Is there a gap in a four-state chain with the move 21 ↔ 30?

Each site of an infinite chain has the states |0⟩, |1⟩, |2⟩, |3⟩, and H = Σhᵢ, where hᵢ acts on 2 consecutive sites as P₁ + P₂, with orthogonal projectors on
P₁: 2|21⟩ − |30⟩
P₂: |02⟩
Bound Δ, the infimum of the positive spectrum over all finite defects and domain walls between zero-energy states.

All bounds are rounded outwards (lower ones down, upper ones up). The percentage width comes from the printed bounds.

The moves conserve the counts N(1) − N(2) and N(1) + N(3). Up to period 3, the repeating patterns on which no term acts are 0, 1, 2, 3, 01, 13, 23, 001, 011, 012, 031, 032, 113, 123, 133, 223 and 233.

Upper bounds. H maps a finite defect in such patterns only to other shapes and positions of it, and any positive level among these is at least Δ. A search of thousands of defects for low levels gave these examples:
- …222 111… and …222 30 111… form a closed class, which stays in place. On it 5H = [[4,−2], [−2,1]]. Here there is 1 zero mode, and the next level is 1.
- …000 3 000… and …000 21 000… form a closed class, which stays in place. On it 5H = [[1,−2], [−2,9]]. Here the lowest level is (5 − 2√5)/5 ≤ 0.1056.
- …222 13 000…, …222 303 000…, …222 121 000… and …222 3021 000… form a closed class, which stays in place. On it 5H = [[5,−2,−2,0], [−2,2,0,−2], [−2,0,8,−2], [0,−2,−2,10]]. Here the lowest level is at most 0.0874865, a root of 25x³ − 100x² + 100x − 8.

On 3 sites, h₁+h₂ splits the strings on which it acts into connected classes:
002 (and 5 more with this spectrum): 1
021 030: [[9,−2], [−2,1]]/5, characteristic polynomial 5x² − 10x + 1, eigenvalues (5 − 2√5)/5, (5 + 2√5)/5
121 130 (and 5 more with this spectrum): [[4,−2], [−2,1]]/5, eigenvalues 0, 1
212 302: [[4,−2], [−2,6]]/5, characteristic polynomial 5x² − 10x + 4, eigenvalues (5 − √5)/5, (5 + √5)/5

A short certificate, checked exactly, is M = 0.176{h₁,h₂} + 0.504{h₂,h₃} + 0.32{h₃,h₄} + 0.4{h₁,h₃} + 0.6{h₂,h₄} + {h₁,h₄} + ΣᵢΣ_P aᵢ(P) Pᵢ ≥ 0, where h = ΣP:
projector | a₁, a₂, a₃, a₄ | 1 − Σa
P₁ | 0.038, 0.2, 0.46, 0.273 | 0.029
P₂ | 0.124, 0.444, 0.358, 0.045 | 0.029
The anticommutators have total weight 1 at each distance up to 3, as in H², and farther terms commute and have products ≥ 0. So the translates of M add up to at most H² − 0.029H, and Δ ≥ 0.029. On the tightest classes of connected states on which a term acts, M is
00021 00030 (and 8 more with this spectrum): [[5442,−1186], [−1186,273]]/5000, eigenvalues 0.00277, 1.14
00210 00300 (and 8 more with this spectrum): [[2023,−482], [−482,115]]/1250, eigenvalues 0.000120, 1.71
01212 01302 (and 9 more with this spectrum): [[368,−312], [−312,265]]/1000, eigenvalues 0.000278, 0.633
02100 03000 (and 9 more with this spectrum): [[707,−188], [−188,50]]/1250, eigenvalues 6.34×10⁻⁶, 0.606
02121 02130 03021 03030: [[15760,−6466,−3680,960], [−6466,6061,960,−1232], [−3680,960,7610,−1666], [960,−1232,−1666,713]]/5000, eigenvalues 0.0130, 0.596, 1.36, 4.05
12121 12130 13021 13030 (and 2 more with this spectrum): [[5732,−2466,−3328,960], [−2466,2033,960,−880], [−3328,960,7610,−1666], [960,−880,−1666,713]]/5000, eigenvalues 0.0000900, 0.205, 0.785, 2.23
21021 21030 30021 30030: [[15194,−4386,−4876,1600], [−4386,2025,1600,−876], [−4876,1600,7880,−1986], [1600,−876,−1986,711]]/5000, eigenvalues 0.00277, 0.172, 1.14, 3.85
21200 30200 (and 8 more with this spectrum): [[76,−214], [−214,1305]]/2500, eigenvalues 0.0159, 0.536
21210 21300 30210 30300 (and 2 more with this spectrum): [[2276,−1100,−854,320], [−1100,626,320,−198], [−854,320,4561,−1124], [320,−198,−1124,329]]/2500, eigenvalues 0.0000378, 0.0461, 0.977, 2.09

Lower bounds. Let εₘ be the least nonzero level of m consecutive terms with open ends. Terms more than 1 apart commute, so their products are ≥ 0, and ‖h‖ ≤ 1. Squaring the block and adding its translates, as Knabe did, then gives Δ ≥ (mεₘ − 1)/(m − 1), which no length below makes positive. More flexibly, a semidefinite program makes Σᵢⱼhᵢhⱼ/(m − |i − j|) − γΣhᵢ/m + Y⊗1 − 1⊗Y ≥ 0 on the block, where Y acts on the excited states of m − 1 terms, within each class of strings that they connect. Over all translates Y cancels and only distant products are missing, so H² ≥ γH and Δ ≥ γ.
m | largest matrix | εₘ ≥ | in the class of | unknowns in Y | γ | seconds
2 | 2 | 0.1055 | 021 | 2 | fails (≈ −0.34) | 0.01
3 | 4 | 0.0874 | 2121 | 18 | none | 0.04
4 | 4 | 0.0874 | 12121 | 112 | 0.0712 | 0.7
5 | 8 | 0.0874 | 012121 | 604 | 0.0874864 | 4

What mattered at m = 5. Each version of that inequality is limited by a worst block state (uncertified), whose products at distance 0, 1, … add up to about the best γ, in units of its energy. With Y = 0 it has 1, 19, 33, 32, 15% of its energy on successive terms (averaged over degenerate states), whereas Y forces equal shares.
version | % of its energy in the leading parts of h | products by distance | γ
Y = 0 | P₂: 52, P₁: 48 | 1.000, −1.180, 0.056, ≈0, ≈0 | none
no products beyond distance 1 | P₁: 50, P₂: 50 | 1.000, −1.000 | none
full | P₂: 53, P₁: 47 | 1.0000, −0.9585, 0.0459, ≈0, ≈0 | 0.0874864

So 0.0874864 ≤ Δ ≤ 0.0874865, a width of under 0.001% of the upper bound.